Effective mass along ∇x from the ground state's density, in a body-centred cubic lattice with space group Im3̄m

In the infinite continuum, H = −∇² + (∇²√ρ)/√ρ has ground state √ρ, where

ρ = 1 + 0.15 C₁ + 0.3 C₂
C₁ = cos(x + y) + cos(x − y) + cyclic
C₂ = cos 3x cos y + cos 3x cos z + cyclic

For small k along ∇x the lowest band is φ|k|². Bound φ = m/m*, which is also a mean-field condensate's superfluid fraction at this density. “+ cyclic” adds the two images, under x → y → z → x, of all the terms before it in its sum.

Bounds are rounded outwards (lower ones down, upper ones up). Percentages come from the printed numbers.

For periodic u, the state √ρ exp(iκ(x + u)) has energy κ²J, where J = ⟨ρ|∇(x + u)|²⟩ is a mean over the cell. The best u is exact to order κ², so φ = min J. Subdivision and a term-by-term estimate prove 0.09 ≤ ρ ≤ 3.7, so φ ≥ 0.09. By Cauchy–Schwarz, any conserved current also gives a lower bound. A uniform one gives φ ≥ 1/⟨1/ρ⟩ ≥ 0.70, and straight streamlines (Leggett) the mean of each line's harmonic mean, φ ≥ 0.80. At fixed x, ρ averages to 1, so no u(x) improves on φ ≤ 1.

Any u has a residual r = ∇·ρ∇(x + u), and correcting it would lower J by exactly ⟨r (−∇·ρ∇)⁻¹ r⟩. Replacing ρ there by its extremes puts the minimum between J − R/0.09 and J − R/3.7, where R = ⟨r (−∇²)⁻¹ r⟩. These 27 waves are needed, with −∇²f = tf:

wave | t | mean square
f₁ = sin x cos y + sin x cos z | 2 | 1/2
f₂ = sin 3x cos y + sin 3x cos z | 10 | 1/2
f₃ = sin x cos 3y + sin x cos 3z | 10 | 1/2
f₄ = sin 2x | 4 | 1/2
f₅ = sin 2x cos y cos z | 6 | 1/8
f₆ = sin x cos 2y cos z + sin x cos y cos 2z | 6 | 1/4
f₇ = sin 2x cos 2y + sin 2x cos 2z | 8 | 1/2
f₈ = sin 3x cos 2y cos z + sin 3x cos y cos 2z | 14 | 1/4
f₉ = sin 2x cos 3y cos z + sin 2x cos y cos 3z | 14 | 1/4
f₁₀ = sin x cos 3y cos 2z + sin x cos 2y cos 3z | 14 | 1/4
f₁₁ = sin 4x | 16 | 1/2
f₁₂ = sin 4x cos y cos z | 18 | 1/8
f₁₃ = sin 3x cos 3y + sin 3x cos 3z | 18 | 1/2
f₁₄ = sin x cos 4y cos z + sin x cos y cos 4z | 18 | 1/4
f₁₅ = sin 4x cos 2y + sin 4x cos 2z | 20 | 1/2
f₁₆ = sin 2x cos 4y + sin 2x cos 4z | 20 | 1/2
f₁₇ = sin 3x cos 3y cos 2z + sin 3x cos 2y cos 3z | 22 | 1/4
f₁₈ = sin 2x cos 3y cos 3z | 22 | 1/8
f₁₉ = sin 4x cos 3y cos z + sin 4x cos y cos 3z | 26 | 1/4
f₂₀ = sin 3x cos 4y cos z + sin 3x cos y cos 4z | 26 | 1/4
f₂₁ = sin x cos 4y cos 3z + sin x cos 3y cos 4z | 26 | 1/4
f₂₂ = sin 4x cos 4y + sin 4x cos 4z | 32 | 1/2
f₂₃ = sin 6x | 36 | 1/2
f₂₄ = sin 6x cos y cos z | 38 | 1/8
f₂₅ = sin x cos 6y cos z + sin x cos y cos 6z | 38 | 1/4
f₂₆ = sin 6x cos 2y + sin 6x cos 2z | 40 | 1/2
f₂₇ = sin 2x cos 6y + sin 2x cos 6z | 40 | 1/2

∇x·∇C₁ = −2 f₁ and ∇x·∇C₂ = −3 f₂ − f₃. So u = 0 has r = −0.3 f₁ − 0.9 f₂ − 0.3 f₃ and R = 0.3²×(1/2)/2 + 0.9²×(1/2)/10 + 0.3²×(1/2)/10 ≈ 0.06750, giving 0.250 ≤ φ ≤ 0.982, which gains nothing from below. Next vary u in f₁, f₂ and f₃.

−∇·(C₁∇f₁) = f₁ + 2 f₄ + 6 f₅ + 3 f₆ + 2 f₇
−∇·(C₂∇f₁) = (1/2) f₃ + f₄ + f₅ − (1/2) f₆ + (3/2) f₉ + (3/2) f₁₀ + 2 f₁₁ + 5 f₁₂ + (5/2) f₁₄ + (3/2) f₁₅ + (3/2) f₁₆
−∇·(C₁∇f₂) = 9 f₂ + 6 f₄ + 14 f₅ + 4 f₇ + 11 f₈ + 12 f₁₁ + 26 f₁₂ + 7 f₁₅
−∇·(C₂∇f₂) = f₇ + (7/2) f₈ + (7/2) f₉ + (9/2) f₁₃ + (5/2) f₁₅ + (5/2) f₁₆ + (11/2) f₁₇ + (13/2) f₁₉ + (13/2) f₂₀ + 4 f₂₂ + 9 f₂₃ + 19 f₂₄ + 5 f₂₆
−∇·(C₁∇f₃) = 7 f₆ + 4 f₇ + 11 f₉ + 13 f₁₄ + 7 f₁₆
−∇·(C₂∇f₃) = (1/2) f₁ + f₄ − f₇ − (7/2) f₉ + (7/2) f₁₀ + (5/2) f₁₅ − (5/2) f₁₆ + 11 f₁₈ + (13/2) f₁₉ + (13/2) f₂₁ + 4 f₂₂ + (19/2) f₂₅ + 5 f₂₇

With coefficients c₁, c₂ and c₃, J = 1 + 0.3 c₁ + 0.9 c₂ + 0.3 c₃ + 1.075 c₁² + 0.15 c₁c₃ + 5.675 c₂² + 5 c₃². Near its minimum, u = −0.14 f₁ − 0.08 f₂ − 0.03 f₃ has J ≈ 0.940 and
r = 0.0055 f₁ + 0.008 f₂ + 0.021 f₃ + 0.165 f₄ + 0.336 f₅ + 0.0735 f₆ + 0.123 f₇ + 0.216 f₈ + 0.165 f₉ + 0.0945 f₁₀ + 0.228 f₁₁ + 0.522 f₁₂ + 0.108 f₁₃ + 0.1635 f₁₄ + 0.2295 f₁₅ + 0.132 f₁₆ + 0.132 f₁₇ + 0.099 f₁₈ + 0.2145 f₁₉ + 0.156 f₂₀ + 0.0585 f₂₁ + 0.132 f₂₂ + 0.216 f₂₃ + 0.456 f₂₄ + 0.0855 f₂₅ + 0.12 f₂₆ + 0.045 f₂₇.
Then R ≈ 0.0172 (its largest parts being 20% from f₄, 14% from f₅ and 11% from f₁₂), so 0.74 ≤ φ ≤ 0.94. The best u has the symmetry of ∇x·∇ρ, and all such waves up to a cutoff give:

symmetrized waves in u | J ≤ | φ ≥ | φ ≤ | width/(1 − φ) | time
7 with t ≤ 10 | 0.94 | 0.81 | 0.94 | 161% | 1 ms
17 with t ≤ 20 | 0.928 | 0.876 | 0.926 | 62% | 6 ms
42 with t ≤ 38 | 0.923 | 0.901 | 0.922 | 26% | 3 ms
94 with t ≤ 70 | 0.9204 | 0.9124 | 0.9202 | 9.6% | 7 ms
209 with t ≤ 122 | 0.9194 | 0.9172 | 0.9194 | 2.7% | 15 ms
462 with t ≤ 214 | 0.91906 | 0.91847 | 0.91904 | 0.70% | 35 ms

So 1.08809 ≤ m*/m ≤ 1.08877. The table's percentages take 1 − φ as 0.08096. Second order in ρ − 1 gives 1 − 0.06750, which is provably too high, by about 17% of 1 − φ.

Changing the modulation gives:

ρ | second order | certified φ
1 + 0.075 C₁ + 0.15 C₂ | 0.9831 | [0.9829, 0.9830]
1 + 0.15 C₁ | 0.9775 | [0.9783, 0.9784]